Confining the equilibrium size of ¹E′ in two electrons on three charges 2/3 (equilateral triangle)

Two electrons move in the continuum around fixed point charges: X(1), X(2) and X(3) form an equilateral triangle of side R. In atomic units Ĥ = h₁ + h₂ + 1/r₁₂ + C/R, with h = −∇²/2 − (2/3)/r_X(1) − (2/3)/r_X(2) − (2/3)/r_X(3). Here C/R is the centres' exact repulsion, so C is 3·(4/9)/1 ≈ 1.333. The point group is D3h, with X(1) at (0.58, 0, 0)R, X(2) at (−0.29, 0.50, 0)R and X(3) at (−0.29, −0.50, 0)R. E(R) is the lowest level in ¹E′ (transforming like x). Where is its minimum, with the shape held fixed?

Bounds are rounded outwards (lower ones down, upper ones up), C is rounded down in the bound for small R, and each chord's constant term comes from its rounded slope. Gaps and percentages come from the printed numbers, and the gaps are rounded up.

At each size, h is replaced by certified lower bounds on its levels, and 1/r₁₂ by the smaller (Q r₁₂ Q)⁻¹ on a set Q of orbital pairs. That is Bazley's lower bound on E, and it also gives a ρ below the next level. A normalized ψ of K correlated Gaussians gives the upper bound λ, with residual r = (Ĥ − λ)ψ. For a shift c that makes Ĥ + c positive, (Ĥ − E)(Ĥ − ρ)/(Ĥ + c) ≥ 0. This weighted form of Temple's inequality puts E within the gap μ(ρ + c)/(ρ − λ) of λ, for a certified μ ≥ ⟨r|(Ĥ + c)⁻¹|r⟩, rounded up far enough to cover the rounding of λ. An uncertified scan with a small basis locates the well and guides the choice of sizes. At R = 7, where ρ = −0.353 and c = 1.56:

K | λ | weighted gap
8 | −0.4801 | 0.00127·1.207/0.1271 ≤ 0.0121
16 | −0.48068 | 0.000300·1.207/0.12768 ≤ 0.00284
32 | −0.480806 | 4.69×10⁻⁵·1.207/0.127806 ≤ 0.000443
64 | −0.4808248 | 4.45×10⁻⁶·1.207/0.1278248 ≤ 0.0000421
128 | −0.48082646 | 5.34×10⁻⁷·1.207/0.12782646 ≤ 0.00000505
256 | −0.48082663 | 1.20×10⁻⁷·1.207/0.12782663 ≤ 0.00000114

The well's lowest upper bound is U = −0.48082663, at R = 7. Other sizes, each with its own c, can do with fewer Gaussians where they lie well above that:

R | Bazley | ρ | K | λ | weighted gap | best lower bound L | seconds
1.3 | −0.3080 | −0.279 | 8 | −0.3013 | 0.00670·2.576/0.0223 ≤ 0.7740 | −0.3080 | 9.4
2.5 | −0.4585 | −0.413 | 64 | −0.45290 | 6.55×10⁻⁵·1.524/0.03990 ≤ 0.00251 | −0.45541 | 16
3.7 | −0.4677 | −0.408 | 64 | −0.462997 | 3.20×10⁻⁵·1.262/0.054997 ≤ 0.000735 | −0.463732 | 17
4.8 | −0.4751 | −0.393 | 64 | −0.472659 | 2.15×10⁻⁵·1.18/0.079659 ≤ 0.000319 | −0.472978 | 16
5.7 | −0.4797 | −0.373 | 64 | −0.478367 | 1.08×10⁻⁵·1.184/0.105367 ≤ 0.000122 | −0.478489 | 21
6.25 | −0.4812 | −0.363 | 64 | −0.4800874 | 6.59×10⁻⁶·1.194/0.1170874 ≤ 0.0000673 | −0.4801547 | 20
6.6 | −0.4815 | −0.358 | 128 | −0.48062569 | 6.47×10⁻⁷·1.19/0.12262569 ≤ 0.00000628 | −0.48063197 | 49
6.78 | −0.4816 | −0.356 | 128 | −0.48076436 | 4.60×10⁻⁷·1.198/0.12476436 ≤ 0.00000442 | −0.48076878 | 49
6.885 | −0.4816 | −0.354 | 256 | −0.48080793 | 1.28×10⁻⁷·1.203/0.12680793 ≤ 0.00000122 | −0.48080915 | 130
6.94 | −0.4817 | −0.353 | 256 | −0.48082048 | 1.71×10⁻⁷·1.205/0.12782048 ≤ 0.00000162 | −0.48082210 | 130
6.97 | −0.4816 | −0.353 | 256 | −0.480824547 | 1.06×10⁻⁷·1.206/0.127824547 ≤ 0.000001001 | −0.480825548 | 160
7 | −0.4817 | −0.353 | 256 | −0.48082663 | 1.20×10⁻⁷·1.207/0.12782663 ≤ 0.00000114 | −0.48082777 | 120
7.065 | −0.4816 | −0.352 | 256 | −0.480824720 | 8.70×10⁻⁸·1.21/0.128824720 ≤ 0.000000818 | −0.480825538 | 120
7.095 | −0.4815 | −0.352 | 256 | −0.48082093 | 1.10×10⁻⁷·1.211/0.12882093 ≤ 0.00000104 | −0.48082197 | 120
7.15 | −0.4816 | −0.351 | 256 | −0.48080941 | 1.34×10⁻⁷·1.213/0.12980941 ≤ 0.00000126 | −0.48081067 | 130
7.25 | −0.4815 | −0.350 | 128 | −0.48077385 | 4.32×10⁻⁷·1.217/0.13077385 ≤ 0.00000403 | −0.48077788 | 42
7.43 | −0.4812 | −0.347 | 128 | −0.48066666 | 4.37×10⁻⁷·1.224/0.13366666 ≤ 0.00000401 | −0.48067067 | 40
7.75 | −0.4809 | −0.343 | 64 | −0.4803567 | 3.18×10⁻⁶·1.215/0.1373567 ≤ 0.0000282 | −0.4803849 | 18
8.35 | −0.4807 | −0.338 | 64 | −0.4794741 | 2.60×10⁻⁶·1.233/0.1414741 ≤ 0.0000227 | −0.4794968 | 18
9.5 | −0.4777 | −0.339 | 32 | −0.477178 | 1.51×10⁻⁵·1.251/0.138178 ≤ 0.000137 | −0.477315 | 9.4
11.5 | −0.4732 | −0.330 | 8 | −0.47265 | 0.000389·1.285/0.14265 ≤ 0.00351 | −0.4732 | 11
14.5 | −0.4679 | −0.323 | 8 | −0.46730 | 0.000318·1.316/0.14430 ≤ 0.00291 | −0.4679 | 11
18.5 | −0.4630 | −0.314 | 8 | −0.46239 | 0.000307·1.344/0.14839 ≤ 0.00279 | −0.4630 | 6.8
24 | −0.4588 | −0.311 | 8 | −0.45823 | 0.000305·1.364/0.14723 ≤ 0.00283 | −0.4588 | 18
32 | −0.4553 | −0.298 | 8 | −0.45474 | 0.000304·1.391/0.15674 ≤ 0.00270 | −0.4553 | 17
43 | −0.4524 | −0.302 | 8 | −0.45207 | 0.000304·1.397/0.15007 ≤ 0.00283 | −0.4524 | 17

Scaling lengths by R turns R²Ĥ into a kinetic energy plus R times a fixed potential, so R²E is concave and lies above its chords. Between sizes a and b, R²(E − U) is therefore at least its own chord less |U|(R − a)(b − R). Give each size with L > U the reach w = R√((L − U)/|U|), rounded down. By Cauchy–Schwarz, E stays above U between two sizes whose reaches add up to more than the step between them:

R | L − U | w | w + next w, against the step
1.3 | 0.17282663 | 0.779 | 1.353 > 1.2
2.5 | 0.02541663 | 0.574 | 1.271 > 1.2
3.7 | 0.01709463 | 0.697 | 1.31 > 1.1
4.8 | 0.00784863 | 0.613 | 1.01 > 0.9
5.7 | 0.00233763 | 0.397 | 0.63 > 0.55
6.25 | 0.00067193 | 0.233 | 0.365 > 0.35
6.6 | 0.00019466 | 0.132 | 0.2063 > 0.18
6.78 | 0.00005785 | 0.0743 | 0.1158 > 0.105
6.885 | 0.00001748 | 0.0415 | 0.0628 > 0.055
6.94 | 0.00000453 | 0.0213 | 0.0317 > 0.03
6.97 | 0.000001082 | 0.0104 | —
7 | −0.00000114 | no reach | —
7.065 | 0.000001092 | 0.0106 | 0.0326 > 0.03
7.095 | 0.00000466 | 0.022 | 0.0631 > 0.055
7.15 | 0.00001596 | 0.0411 | 0.1141 > 0.1
7.25 | 0.00004875 | 0.073 | 0.206 > 0.18
7.43 | 0.00015596 | 0.133 | 0.367 > 0.32
7.75 | 0.00044173 | 0.234 | 0.673 > 0.6
8.35 | 0.00132983 | 0.439 | 1.25 > 1.15
9.5 | 0.00351163 | 0.811 | 2.251 > 2
11.5 | 0.00762663 | 1.44 | 3.81 > 3
14.5 | 0.01292663 | 2.37 | 5.93 > 4
18.5 | 0.01782663 | 3.56 | 8.69 > 5.5
24 | 0.02202663 | 5.13 | 12.5 > 8
32 | 0.02552663 | 7.37 | 17.77 > 11
43 | 0.02842663 | 10.4 | —

For small R, uniting the centres and dropping the electrons' repulsion (1s², charge 2) gives E ≥ −4 + 1.3333/R, which is at least 0.44 up to R = 0.3. Its reach there is 0.415, and 1.194 > 1 joins it to R = 1.3. Over R ≤ 43, then, E is lowest between R = 6.97 and 7.065 (±0.68%), which proves a local minimum. The chords there, rounded down to R²E ≥ 23.48477452 − 6.72076218R and 23.76733954 − 6.76112861R, keep E above −0.4808291 and −0.4808370, so that minimum is in [−0.4808370, −0.48082663]. Reaching R = 43 from there costs at least 0.02842663. The minimum is between 0.03638218 and 0.0363926 below separated centres with one 1s electron on a charge 2/3 and one 1s electron on another charge 2/3 (−2/9 − 2/9 = −4/9), a depth known to ±0.014%. Other ways of breaking up, or of changing shape, may lie lower. Bazley's bounds alone first exceed U at R = 5.7 and 8.35, going outwards.